A trapped particle with a non-parabolic dispersion

(a) A particle in five dimensions has the energy K + r², with ħ = 1 and K = 4p⁴ + 2p², where p is the size of its momentum. Enclose its lowest level, written E₀.
(b) Enclose its lowest level with angular momentum ℓ = 3, written E₀. The rest is as in (a).

Bounds are rounded outwards (lower ones down, upper ones up). Gaps and percentages come from the rounded numbers as printed.

(a) In momentum space the trap acts as the kinetic energy and K as the potential. Renaming p as r gives H = −∇² + V. Here V = 4r⁴ + 2r². The ground state has no node, so work among radial states. Here ∇²ψ = ψ″ + 4ψ′/r, with weight r⁴.

For real W(r), integrating ‖ψ′ + Wψ‖² by parts gives H = A†A + U, with A = d/dr + W and U = V + div W − W², where div W = W′ + 4W/r (it is enough to treat ψ that vanish near r = 0). As A†A ≥ 0, E₀ ≥ inf U, and a number lies under U if the difference can be written with no negative term.

With W = ar, U = 4r⁴ + (2 − a²)r² + 5a, and inf U is largest near a = 2.96. For W = 3r,
  div W = 15 and W² = 9r²
  U = 4r⁴ − 7r² + 15
  U − 191/16 = 4r⁴ − 7r² + 49/16 = 4(r² − 7/8)² ≥ 0
so E₀ ≥ 191/16 > 11.93.

With W = br² + ar, U = (4 − b²)r⁴ − 2abr³ + (2 − a²)r² + 6br + 5a, and inf U is largest near a = 2.50 and b = 0.630. For W = 7r²/12 + 5r/2,
  div W = 7r/2 + 25/2 and W² = 49r⁴/144 + 35r³/12 + 25r²/4
  U = 527r⁴/144 − 35r³/12 − 17r²/4 + 7r/2 + 25/2
  U − 311/25 = r(r − 19/20)²(527r/144 + 5813/1440) + (749/6400)(r − 2/3)² + 7387r/576000 + 23/2880 ≥ 0
so E₀ ≥ 311/25 = 12.44.

Upper bound. The mean energy of any trial state is at least E₀. The state ψ = e^(−ar²/2) has ⟨rⁿ⁺²⟩/⟨rⁿ⟩ = (n + 5)/(2a), and kinetic energy 5a/2. So ⟨H⟩ = 5a/2 + 35/a² + 5/a, which has a minimum near a = 3.26, and a = 10/3 gives E₀ ≤ 25/3 + 63/20 + 3/2 = 779/60 < 12.99.

A more flexible state does better. Take ψ = (1 + r²)φ with φ = e^(−21r²/10), so that ψ′/φ = −21r³/5 − 11r/5. Averaging over the normalized φ², ⟨rⁿ⁺²⟩/⟨rⁿ⟩ = 5(n + 5)/42, so ⟨r²⟩ = 25/42, ⟨r⁴⟩ = 125/252, ⟨r⁶⟩ = 625/1176 and ⟨r⁸⟩ = 34375/49392. Then
  norm = ⟨r⁴ + 2r² + 1⟩ = 125/252 + 25/21 + 1 = 677/252
  kinetic = ⟨441r⁶/25 + 462r⁴/25 + 121r²/25⟩ = 75/8 + 55/6 + 121/42 = 3599/168
  potential = ⟨4r⁸ + 10r⁶ + 8r⁴ + 2r²⟩ = 34375/12348 + 3125/588 + 250/63 + 25/21 = 40925/3087
and E₀ ≤ (3599/168 + 40925/3087)/(677/252) < 12.91.

So 12.44 ≤ E₀ ≤ 12.91, a gap of 3.6% of the zero-point energy. Numerically (uncertified) E₀ ≈ 12.902. On the same scale the lower bounds 11.93 and 12.44 miss it by 7.5% and 3.6%, and the upper bounds 12.99 and 12.91 by 0.68% and 0.062%.

(b) Here V = 4r⁴ + 2r². Writing ψ = r³Yf(r), with Y a spherical harmonic, makes f a radial function in 11 dimensions, with ∇²f = f″ + 10f′/r and weight r¹⁰.

For real W(r), integrating ‖f′ + Wf‖² by parts gives H = A†A + U, with A = d/dr + W and U = V + div W − W², where div W = W′ + 10W/r (it is enough to treat f that vanish near r = 0).

With W = ar, U = 4r⁴ + (2 − a²)r² + 11a, and inf U is largest near a = 3.72. For W = 11r/3,
  div W = 121/3 and W² = 121r²/9
  U = 4r⁴ − 103r²/9 + 121/3
  U − 257/8 = 4r⁴ − 103r²/9 + 197/24 = 4(r² − 103/72)² + 29/1296 ≥ 0
so E₀ ≥ 257/8 = 32.125.

With W = br² + a, U = (4 − b²)r⁴ + (2 − 2ab)r² + 12br − a² + 10a/r, and inf U is largest near a = 1.72 and b = 1.99. For W = 79r²/40 + 7/4,
  div W = 237r/10 + 35/(2r) and W² = 6241r⁴/1600 + 553r²/80 + 49/16
  U = 159r⁴/1600 − 393r²/80 + 237r/10 − 49/16 + 35/(2r)
  r(U − 827/25) = 159r⁵/1600 − 393r³/80 + 237r²/10 − 14457r/400 + 35/2 = (r − 7/6)²[(r − 4)²(159r/1600 + 45/56) + 759r²/3430 + 57r/175] + 1109r⁴/548800 + 1339r³/940800 ≥ 0
so E₀ ≥ 827/25 = 33.08.

Upper bound. Take f = φ = r e^(−9r²/4), so that f′/φ = 1/r − 9r/2. Averaging over the normalized φ², ⟨rⁿ⁺²⟩/⟨rⁿ⟩ = (n + 13)/9, so ⟨1/r²⟩ = 9/11, ⟨r²⟩ = 13/9 and ⟨r⁴⟩ = 65/27. Then
  kinetic = ⟨81r²/4 − 9 + 1/r²⟩ = 117/4 − 9 + 9/11 = 927/44
  potential = ⟨4r⁴ + 2r²⟩ = 260/27 + 26/9 = 338/27
and E₀ ≤ 927/44 + 338/27 = 39901/1188 < 33.587.

A more flexible state does better. Take f = (1 + 13r²/8)φ with φ = e^(−39r²/16), so that f′/φ = −507r³/64 − 13r/8. Averaging over the normalized φ², ⟨rⁿ⁺²⟩/⟨rⁿ⟩ = 4(n + 11)/39, so ⟨r²⟩ = 44/39, ⟨r⁴⟩ = 176/117, ⟨r⁶⟩ = 3520/1521 and ⟨r⁸⟩ = 239360/59319. Then
  norm = ⟨169r⁴/64 + 13r²/4 + 1⟩ = 143/36 + 11/3 + 1 = 311/36
  kinetic = ⟨257049r⁶/4096 + 6591r⁴/256 + 169r²/64⟩ = 9295/64 + 1859/48 + 143/48 = 35893/192
  potential = ⟨169r⁸/16 + 585r⁶/32 + 21r⁴/2 + 2r²⟩ = 14960/351 + 550/13 + 616/39 + 88/39 = 36146/351
and E₀ ≤ (35893/192 + 36146/351)/(311/36) < 33.561.

So 33.080 ≤ E₀ ≤ 33.561, a gap of 1.4% of the height above the bottom of the well. Numerically (uncertified) E₀ ≈ 33.5468. On the same scale the lower bounds 32.125 and 33.080 miss it by 4.2% and 1.4%, and the upper bounds 33.587 and 33.561 by 0.12% and 0.042%.